Bounds along a uniform stretch of CHeH⁷⁺ (line)

Two electrons move in the continuum around fixed nuclei: He, C and H lie on a line in that order, with spacing R. In atomic units Ĥ = h₁ + h₂ + 1/r₁₂ + 19/R, with h = −∇²/2 − 2/r_He − 6/r_C − 1/r_H, and the last term of Ĥ is the Coulomb energy among the centres. The point group is C∞v, of whose rotations about the z axis only multiples of 45° are used to sort the states. Enclose the lowest singlet and triplet at R = 0.5, 0.8 and 1.5, and the two-electron levels between those sizes.

Bounds are rounded outwards (lower ones down, upper ones up), with a²L rounded down and the tangents' coefficients up. Gaps come from the printed numbers.

Certified lower bounds on the lowest few levels of h are:

R | 1σ | 2σ | 3σ | 1π
0.5 | −24.016 | −10.610 | −8.171 | −8.434
0.8 | −21.761 | −9.411 | −7.638 | −7.540
1.5 | −20.002 | −7.159 | −6.410 | −6.372

The electrons' repulsion is positive, so filling those levels gives a lower bound, called bare. Bazley's bound restores part of the repulsion, by the Cauchy–Schwarz inequality 1/r₁₂ ≥ (Q r₁₂ Q)⁻¹ on a set Q of orbital pairs. Correlated Gaussians give the upper bound. If that lies below Bazley's bound ρ on the next level of the same symmetry (or a later one, if several are treated together), their residual, weighted by the inverse kinetic energy, gives a third lower bound (Temple and Lehmann). The lowest singlet has no node and so is totally symmetric, while for other spins the lower bounds are taken over every symmetry and Gaussians are tried in the likeliest. The leading configurations' weights are uncertified. These first tables omit the Coulomb energy among the centres, and give in brackets the gap to the upper bound as a share of the trial function's mean electron repulsion W.

R | lowest singlet found | W | bare | Bazley | ρ | best enclosure
0.5 | ¹Σ⁺ (1σ)² 99% | 3.468 | −48.032 | −44.670 (7.4%) | −32.69 | [−44.4119203, −44.4119030] (0.00050%)
0.8 | ¹Σ⁺ (1σ)² 99% | 3.432 | −43.522 | −40.216 (8.3%) | −29.649 | [−39.9313296, −39.9312815] (0.0014%)
1.5 | ¹Σ⁺ (1σ)² 99% | 3.438 | −40.004 | −36.674 (7.7%) | −26.062 | [−36.4076131, −36.4076012] (0.00035%)

R | lowest triplet found | W | bare | Bazley | ρ | best enclosure
0.5 | ³Σ⁺ 1σ 2σ over 99% | 1.601 | −34.626 | −33.006 (1.5%) | −30.87 | [−32.982857, −32.982058] (0.050%)
0.8 | ³Σ⁺ 1σ 2σ 99% | 1.319 | −31.172 | −29.827 (1.1%) | −28.152 | [−29.813325, −29.812738] (0.045%)
1.5 | ³Σ⁺ 1σ 2σ 96% | 0.957 | −27.161 | −26.134 (0.90%) | −25.263 | [−26.126253, −26.125352] (0.094%)

R | triplet − singlet with Bazley's bounds | with the best
0.5 | [11.4059030, 11.687942] | [11.4290460, 11.4298623]
0.8 | [10.1042815, 10.403262] | [10.1179565, 10.1185916]
1.5 | [10.2736012, 10.548648] | [10.2813482, 10.2822611]

Scaling lengths by R turns R²Ĥ into a kinetic energy plus R times a fixed potential, so for the total energy R²E is concave. At each size a, adding the centres' unrounded energy gives totals L ≤ E ≤ U. Chords of a²L bound R²E from below, and the trial function, of kinetic energy T, gives the tangent a²T + a(U − T)R from above. U is raised by 0.0001, which covers the rounding of T for R ≥ a/2.

a | singlet [L, U] | T | a²L | tangent | halfway to the next size
0.5 | [−6.4120, −6.4118] | 32.8782 | −1.6030 | 8.2196 − 19.6450R | E(0.65) ∈ [−14.2, −10.7]
0.8 | [−16.1814, −16.1811] | 32.3427 | −10.3561 | 20.6994 − 38.8190R | E(1.15) ∈ [−24.2, −18.1]
1.5 | [−23.7410, −23.7408] | 32.4011 | −53.4173 | 72.9025 − 84.2128R | —

a | triplet [L, U] | T | a²L | tangent | halfway to the next size
0.5 | [5.0171, 5.0181] | 25.9037 | 1.2542 | 6.4760 − 10.4428R | E(0.65) ∈ [−3.2, −0.8]
0.8 | [−6.0634, −6.0626] | 23.4049 | −3.8806 | 14.9792 − 23.5740R | E(1.15) ∈ [−13.0, −9.2]
1.5 | [−13.4596, −13.4585] | 20.9500 | −30.2841 | 47.1375 − 51.6127R | —